Two-electron density-matrix bounds for singlet ScB at 4.2 Å, (6e, 10o)

The bond is stretched from 2.10 to 4.2 Å. H is the Coulomb Hamiltonian of 6 electrons in the 10 natural orbitals of a ¹A₁ CASSCF/def2-SVP solution, with 10 inner orbitals (6 a₁, 2 b₁, 2 b₂) kept full. This finite model is defined by its integrals in double precision, and its lower bounds say nothing about the continuum.

Orbitals (C2v labels; main atomic weights; outer means beyond the valence shells):
1 (a₁): σ; B 2s 79%, Sc 4s 21%
2 (a₁): σ*; Sc 4s 77%, B 2s 21%
3 (b₂): π; Sc 3d 52%, B 2p 48%
4 (b₂): π*; B 2p 53%, Sc 3d 47%
5 (b₁): outer Sc pπ
6 (a₁): partly outer σ
7 (b₁): B 2pπ
8 (a₁): partly outer B pσ
9 (a₁): outer B d
10 (a₂): outer B dδ

The determinant Φ with occupations |2220000000⟩ lies at −783.9313 hartree. E is H's lowest singlet eigenvalue, in millihartree (mEh) from there, and −E will be called the correlation energy. How closely does each positivity condition bound E, and what does it forbid?

Energy bounds are rounded outwards (lower ones down, upper ones up). The gaps and percentages that follow come from the printed numbers, and are rounded down where marked ≥.

⟨H⟩ is linear in the one- and two-electron density matrices (the moments), so its minimum under conditions that every state obeys is a lower bound, here certified in interval arithmetic. The minimizing moments are called the optimum. With annihilators a, occupations n = a†a and their total N, ⟨B†B⟩ ≥ 0 for any linear combination B of monomials aa (D), a†a† (Q) or a†a (G). For aaa (T1) or a†aa (T2), the three-electron terms cancel in ⟨B†B + BB†⟩ ≥ 0. The moments are spin-invariant, and obey the sum rules ⟨X(N − 6)⟩ = ⟨XS_z⟩ = 0 for X = 1 or a†a. So the 6 electrons form 6 singlet and 9 triplet pairs, and the 14 holes 28 and 63. The 755 distinct moments fill blocks of these sizes.
operators | A₁ | A₂ | B₁ | B₂
D, Q, spin 0 | 22 | 9 | 12 | 12
D, Q, spin 1 | 12 | 9 | 12 | 12
G, spin 0 | 34 | 18 | 24 | 24
G, spin 1 | 34 | 18 | 24 | 24
T1, spin 1/2 | 93 | 73 | 82 | 82
T1, spin 3/2 | 24 | 32 | 32 | 32
T2, spin 1/2 | 284 | 220 | 248 | 248
T2, spin 3/2 | 117 | 105 | 114 | 114

H couples Φ by V = 199 mEh to a function with occupations |2202000000⟩ that lies Δ = 16 above it, so those two alone reach about Δ/2 − √(V² + Δ²/4) = −191. Full CI (1,308 ¹A₁ functions) gives a state Ψ with the leading weights |2220000000⟩ 0.460, |2202000000⟩ 0.417, |2020200000⟩ 0.011, |2002200000⟩ 0.0096, |1120010100⟩ 0.0083, |1102010100⟩ 0.0076 and occupations 1.889, 1.869, 1.046, 0.950, 0.069, 0.067, 0.057, 0.042, 0.006, 0.004. With such a weight, Φ may lie well above the Hartree–Fock determinant, which would make relative gaps look smaller. Another singlet lies only about 19 mEh higher, so an optimum may resemble a mixture of states more than Ψ. Ψ proves E ≤ −260.433 and is numerically exact, so a lower bound's gap to that is its own slack. Among cheaper upper bounds, CISD (76 functions) gives −223, CISDT (310 functions) gives −226 and CISDTQ (793 functions) gives −258.56.

In the ladder, Pauli caps each spin orbital at one electron. An eigenvalue is the least value of a condition's mean square over B with coefficients of norm 1, and the last column has those below −10⁻⁵ of the next two conditions, at each optimum.
conditions | E ≥ | gap | gap over −E | seconds | eigenvalues
D | −2128 | 1867.567 | 717% | 0.3 | Q −2.0, G −6.0
D+Pauli | −1796 | 1535.567 | 590% | 0.3 | Q −1.0, G −3.4
DQ | −1329 | 1068.567 | 410% | 0.5 | G −2.0, T1 −0.50
DG | −278.76 | 18.327 | 7.0% | 0.5 | Q −0.061, T1 −0.071
DQG | −273.49 | 13.057 | 5.0% | 0.6 | T1 −0.020, T2 −0.053
DQG+T1 | −271.60 | 11.167 | 4.3% | 1.5 | T2 −0.025
DQG+T2 | −260.901 | 0.468 | 0.18% | 11 | T1 −0.0015
DQG+T1+T2 | −260.847 | 0.414 | 0.16% | 15 | –

D alone lets orbital 1 [σ] hold 2.27 electrons, and Pauli closes 18% of the D gap.

The D+Pauli optimum violates Q, for example on orbitals 3 [π] and 4 [π*]. Take B₁ = a†₃↑a†₄↓ and B₂ = a†₃↑a†₃↓.
rounded mean of | Ψ | D+Pauli
B₁†B₁ = (1−n₃↑)(1−n₄↓) = 1 − n₃↑ − n₄↓ + n₃↑n₄↓ | 0.003 | −0.001
B₂†B₂ = (1−n₃↑)(1−n₃↓) = 1 − n₃↑ − n₃↓ + n₃↑n₃↓ | 0.472 | −0.048
B₁†B₂ = −(1 − n₃↑)a†₃↓a₄↓ | −0.019 | −0.499
The last column's −0.048 for B₂ is already impossible, and the cross term makes it worse. For B = B₁ + B₂, ⟨B†B⟩ = −0.001 − 0.048 − 2×0.499 = −1.047, against 0.437 in Ψ. In all, Q closes 30% of the D+Pauli gap. Imposing this 2×2 block alone gives E ≥ −1721, or 16% of the gain from Q. All of Q on these 2 orbitals gives E ≥ −1637, or 34% of that gain.

The DQ optimum violates G, for example on orbitals 5 [outer Sc pπ] and 7 [B 2pπ]. For B = a†₇↑a₅↓, B†B = n₅↓(1−n₇↑) = n₅↓ − n₅↓n₇↑ has the mean 0.031 in Ψ, but −0.781 in that optimum. In all, G closes 99% of the DQ gap. Imposing this inequality alone gives E ≥ −1320, or 0.9% of the gain from G. All of G on these 2 orbitals gives E ≥ −1314, or 1.4% of that gain.

The DG optimum violates Q, for example on orbitals 1 [σ], 3 [π] and 4 [π*]. Take B₁ = a†₄↑a†₄↓, B₂ = a†₃↑a†₃↓ and B₃ = a†₁↑a†₁↓.
rounded mean of | Ψ | DG
B₁†B₁ = (1−n₄↑)(1−n₄↓) = 1 − n₄↑ − n₄↓ + n₄↑n₄↓ | 0.5205 | 0.5438
B₂†B₂ = (1−n₃↑)(1−n₃↓) = 1 − n₃↑ − n₃↓ + n₃↑n₃↓ | 0.4724 | 0.4431
B₃†B₃ = (1−n₁↑)(1−n₁↓) = 1 − n₁↑ − n₁↓ + n₁↑n₁↓ | 0.0341 | 0.0610
B₁†B₂ = a₄↓a₄↑a†₃↑a†₃↓ = a†₃↑a†₃↓a₄↓a₄↑ | −0.4940 | −0.4407
B₁†B₃ = a₄↓a₄↑a†₁↑a†₁↓ = a†₁↑a†₁↓a₄↓a₄↑ | −0.0004 | −0.0540
B₂†B₃ = a₃↓a₃↑a†₁↑a†₁↓ = a†₁↑a†₁↓a₃↓a₃↑ | 0.0004 | −0.0329
For B = 2B₁ + 2B₂ + 3B₃, the last column gives ⟨B†B⟩ = 4×0.5438 + 4×0.4431 + 9×0.0610 − 8×0.4407 − 12×0.0540 − 12×0.0329 = −0.0718, against 0.3265 in Ψ. In all, Q closes 29% of the DG gap. Imposing this 3×3 block alone gains next to nothing. All of Q on these 3 orbitals gains next to nothing.

The DQG optimum violates T1, for example on orbitals 1 [σ], 3 [π] and 4 [π*]. Take B₁ = a₃↓a₃↑a₁↑, B₂ = a₄↓a₄↑a₁↑, B₃ = a₄↑a₃↓a₁↑ and B₄ = a₄↓a₃↑a₁↑ (braces are anticommutators).
rounded mean of | Ψ | DQG
{B₁†, B₁} = n₁↑n₃↑n₃↓ + (1−n₁↑)(1−n₃↑)(1−n₃↓) = 1 − n₁↑ − n₃↑ − n₃↓ + n₁↑n₃↑ + n₁↑n₃↓ + n₃↑n₃↓ | 0.5168 | 0.4967
{B₂†, B₂} = n₁↑n₄↑n₄↓ + (1−n₁↑)(1−n₄↑)(1−n₄↓) | 0.4739 | 0.4056
{B₃†, B₃} = n₁↑n₃↓n₄↑ + (1−n₁↑)(1−n₃↓)(1−n₄↑) | 0.0025 | 0.0089
{B₄†, B₄} = n₁↑n₃↑n₄↓ + (1−n₁↑)(1−n₃↑)(1−n₄↓) | 0.0023 | 0.0057
{B₁†, B₂} = [n₁↑ + (1−n₁↑)]a†₃↑a†₃↓a₄↓a₄↑ = a†₃↑a†₃↓a₄↓a₄↑ | −0.4940 | −0.4445
{B₁†, B₃} = −[n₁↑n₃↓ − (1−n₁↑)(1−n₃↓)]a†₃↑a₄↑ = (1 − n₁↑ − n₃↓)a†₃↑a₄↑ | 0.0195 | 0.0218
{B₁†, B₄} = [n₁↑n₃↑ − (1−n₁↑)(1−n₃↑)]a†₃↓a₄↓ = −(1 − n₁↑ − n₃↑)a†₃↓a₄↓ | −0.0189 | −0.0171
{B₂†, B₃} = −[n₁↑n₄↑ − (1−n₁↑)(1−n₄↑)]a†₄↓a₃↓ = (1 − n₁↑ − n₄↑)a†₄↓a₃↓ | −0.0180 | −0.0130
{B₂†, B₄} = [n₁↑n₄↓ − (1−n₁↑)(1−n₄↓)]a†₄↑a₃↑ = −(1 − n₁↑ − n₄↓)a†₄↑a₃↑ | 0.0174 | 0.0083
{B₃†, B₄} = [n₁↑ + (1−n₁↑)]a†₃↓a†₄↑a₄↓a₃↑ = a†₃↓a†₄↑a₄↓a₃↑ | 0.0002 | 0.0015
For B = B₁ + B₂ − B₃ + B₄, the last column gives ⟨B†B + BB†⟩ = 0.4967 + 0.4056 + 0.0089 + 0.0057 − 2×0.4445 − 2×0.0218 − 2×0.0171 + 2×0.0130 + 2×0.0083 − 2×0.0015 = −0.0103, against 0.0011 in Ψ. In all, T1 closes 14% of the DQG gap. Imposing this 4×4 block alone gains next to nothing. All of T1 on these 3 orbitals gains next to nothing.

The DQG optimum violates T2, for example on orbitals 3 [π], 4 [π*] and 7 [B 2pπ]. Take B₁ = a†₇↓a₇↑a₄↑ and B₂ = a†₇↓a₇↑a₃↑.
rounded mean of | Ψ | DQG
{B₁†, B₁} = n₄↑n₇↑(1−n₇↓) + (1−n₄↑)(1−n₇↑)n₇↓ = n₇↓ + n₄↑n₇↑ − n₄↑n₇↓ − n₇↑n₇↓ | 0.004 | 0.020
{B₂†, B₂} = n₃↑n₇↑(1−n₇↓) + (1−n₃↑)(1−n₇↑)n₇↓ | 0.004 | 0.014
{B₁†, B₂} = [n₇↑(1−n₇↓) − (1−n₇↑)n₇↓]a†₄↑a₃↑ = (n₇↑ − n₇↓)a†₄↑a₃↑ | 0.000 | −0.031
In the last column the cross term's size exceeds the Cauchy–Schwarz limit √(0.020×0.014) = 0.017. For B = B₁ + B₂, ⟨B†B + BB†⟩ = 0.020 + 0.014 − 2×0.031 = −0.028, against 0.008 in Ψ. In all, T2 closes 96% of the DQG gap. Imposing this 2×2 block alone gives E ≥ −273.38, or 0.9% of the gain from T2. All of T2 on these 3 orbitals gives E ≥ −273.13, or 2.9% of that gain.

T2 closes 96% of the DQG+T1 gap. Its eigenvalue −0.025 at that optimum belongs to B = 0.42 a†₁↓a₄↓a₁↑ − 0.39 a†₁↓a₃↓a₁↑ + 0.28 a†₂↓a₃↓a₁↑ + 0.26 a†₁↓a₃↓a₂↑ + 0.21 n₁↓a₄↑ + …

The optima's moments, here and above, are uncertified. In this selection, n with no arrow counts both spins, and S is an orbital's spin.
rounded mean of | Ψ | DQG+T1+T2 | DQG+T1 | DQG | DQ
n₁ | 1.889 | 1.887 | 1.861 | 1.853 | 0.965
n₂ | 1.869 | 1.865 | 1.839 | 1.836 | 0.921
n₃ | 1.046 | 1.049 | 1.022 | 1.045 | 0.526
n₄ | 0.950 | 0.937 | 0.888 | 0.863 | 0.478
n₅ | 0.069 | 0.070 | 0.080 | 0.080 | 0.922
n₆ | 0.067 | 0.073 | 0.110 | 0.111 | 0.607
n₇ | 0.057 | 0.064 | 0.124 | 0.135 | 0.995
n₈ | 0.042 | 0.044 | 0.063 | 0.066 | 0.584
n₉ | 0.006 | 0.006 | 0.007 | 0.006 | 0.003
n₁₀ | 0.004 | 0.004 | 0.005 | 0.005 | 0.000
a†₄↑a†₄↓a₃↓a₃↑ | −0.494 | −0.488 | −0.450 | −0.445 | −0.003
a†₅↑a†₅↓a₂↓a₂↑ | −0.141 | −0.142 | −0.140 | −0.139 | 0.206
a†₇↑a†₇↓a₁↓a₁↑ | −0.115 | −0.114 | −0.118 | −0.122 | 0.245
S₁·S₂ | −0.027 | −0.027 | −0.022 | −0.019 | 0.086
S₆·S₈ | −0.017 | −0.017 | −0.018 | −0.019 | 0.121

So −260.847 ≤ E ≤ −260.433. CISD provably holds at least 223/273.49 ≥ 81.5% of the correlation energy by DQG, and 223/260.847 ≥ 85.4% by DQG+T1+T2.